Is there a bond in the 4dδ state of BeLi⁶⁺?

An electron in ℝ³ has H = −½Δ − 4/r_A − 3/r_B in atomic units, with A and B fixed R apart. In ξ = (r_A+r_B)/R and η = (r_B−r_A)/R, the level that becomes 4d in the united atom, 4dδ, has axial angular momentum m = 2, one node in ξ and no node in η. With its energy E(R), does W = E + 12/R have a well, or dip under its limit at infinite R?

Bounds are rounded outwards (lower ones down, upper ones up), with distances after "good to" rounded up. The percentage and the limit on t come from the printed numbers, and are rounded down.

At large R, 4dδ becomes A's n = 4 parabolic state with n₁ = 1, n₂ = 0, at −1/2. There W ≈ −1/2 + 9/R + 9/(2R²) + 27/(2R³) (uncertified), which repels at long range through the charges 3 and 3 of the fragments.

With E = −2p²/R², 2r_Ar_B(H−E) is the sum of X = −∂(ξ²−1)∂ + 4/(ξ²−1) + p²(ξ²−1) − 7Rξ on ξ > 1 and Y = −∂(1−η²)∂ + 4/(1−η²) + p²(1−η²) − Rη on |η| < 1. X's second eigenvalue α and Y's lowest β grow with p and cancel at the level, so 4dδ lies above a trial energy exactly when α + β > 0 there. On Laguerre and Legendre series, X and Y are diagonal plus a sum of squares. Dropping the squares beyond a cut gives exact floors under α and β, and zeroing the coefficients beyond it gives ceilings. At R = 62, cuts at N Laguerre and L Legendre terms give:
N | L | W ≥ | W ≤ | above −1/2?
3 | 10 | −0.668 | −0.299 | undecided
3 | 12 | −0.536 | −0.330 | undecided
3 | 14 | −0.424 | −0.345 | yes
3 | 16 | −0.369 | −0.351 | yes
3 | 18 | −0.356 | −0.353 | yes
3 | 20 | −0.354 | −0.353 | yes

By the virial theorem the product RE falls as R grows, with slope −⟨−½Δ⟩. So a floor under E at R keeps W ≥ −1/2 inwards as far as (RE + 12)/(−1/2). From R = 80:
E(80) ≥ −0.537, so RW ≥ 80×(−0.537) + 12 = −30.96, good to 62.
E(62) ≥ −0.548, so RW ≥ 62×(−0.548) + 12 = −21.976, good to 44.
E(44) ≥ −0.566, so RW ≥ 44×(−0.566) + 12 = −12.904, good to 26.
E(26) ≥ −0.609, so RW ≥ 26×(−0.609) + 12 = −3.834, good to 8.
E(8) ≥ −0.808, so RW ≥ 8×(−0.808) + 12 = 5.536, which isn't negative.
These 5 steps (50 ms) prove W ≥ −1/2 for all R ≤ 80. They exclude neither a well above −1/2 nor one beyond 80. The 9/R alone would allow steps of 9/(1/2) ≈ 18; the first is 18, and the shortest but the last 18.

At R = 62, E ≤ −0.5471 lies at least 0.0471 under −1/2, which is at least 24.3% of the repulsion 12/62. Multiplying both charges by t and dividing R by t multiplies E by t² and the repulsion by t³, so 4dδ would dip under its limit for t < 0.243.